Proving the ground-state spin of a seven-site cluster with 12 bonds as a site energy varies

The seven sites have one orbital each, and the 12 bonds are 1–2–3, 4–5–6, 1–3, 1–4, 1–5, 1–6, 1–7, 4–6, 4–7 and 5–7. The Hamiltonian is H = −t Σ hᵢⱼ + U Σ nᵢ↑nᵢ↓ + V Σ (nᵢ − 1)(nⱼ − 1), where hᵢⱼ = Σσ (c†ᵢσ cⱼσ + h.c.) hops along a bond. Here t = 1, U = 12 and V = 1.5 on the bonds, so energies are in units of t.

Let H(λ) be this Hamiltonian with the energy of sites 6 and 7 lowered by λ. E(S) is the finite model's lowest energy with four electrons and total spin S. Which spin is lowest at each point of 0 ≤ λ ≤ 1.5?

Lower bounds are rounded down (after a tiny safety margin that can shift even round values), intervals where the spin is proved are rounded inwards, and those that contain a crossing outwards. Percentages come from the printed intervals.

Values on a grid prove nothing in between, but each E is a minimum of functions linear in λ, and so is concave. It therefore lies above the chord through any two lower bounds, between their points, and below the straight line ⟨H(λ)⟩ of any one trial state, whose slope is that state's occupation of the shifted sites, with a minus sign. The lower bounds below come from verified Cholesky factorizations (the numbers of multiplets are 196 for S = 0 and 210 for S = 1; 0.2 s in all), and the lines from the lowest state at each point, rounded upwards.

λ | E(0) ≥ | line above E(0) | E(1) ≥ | line above E(1) | other spins ≥
0 | −5.5545 | −5.5544 − 0.6489λ | −4.9405 | −4.9404 − 1.4966λ | −2.2131
0.77 | −6.1249 | −5.4747 − 0.8443λ | −6.1249 | −4.9083 − 1.5798λ | −3.1632
0.8 | −6.1504 | −5.4674 − 0.8535λ | −6.1723 | −4.9057 − 1.583λ | −3.2063
1 | −6.3802 | −4.7894 − 1.5906λ | −6.4911 | −4.8864 − 1.6046λ | −3.5001
1.5 | −7.1886 | −4.7245 − 1.6426λ | −7.3067 | −4.8205 − 1.6574λ | −4.3258

The lines above E(1) from λ = 1 and 1.5 meet at λ ≈ 1.2481, at a height of −6.8891. The nearest rival chord, under E(0), is at −6.7813 there and clears both ends too, so S = 1 on that whole interval. The points were chosen one at a time, each near the middle of a long stretch that was still open. Using every interval's chords and the lines from its two ends, they decide this much:

point added | proved | share of the range left open
0 and 1.5 | S = 0 on (0, 0.66); S = 1 on (1.3, 1.5) | 43%
1 | S = 0 on (0, 0.68); S = 1 on (0.86, 1.5) | 12%
0.8 | S = 0 on (0, 0.7677); S = 1 on (0.7742, 1.5) | 0.43%
0.77 | S = 0 on (0, 0.76987); S = 1 on (0.77022, 1.5) | 0.023%

The singlet and the triplet cross somewhere in 0.76987 ≤ λ ≤ 0.77022. At λ = 0.77 their lines' slopes are −0.8443 and −1.5798, so raising λ favours the triplet.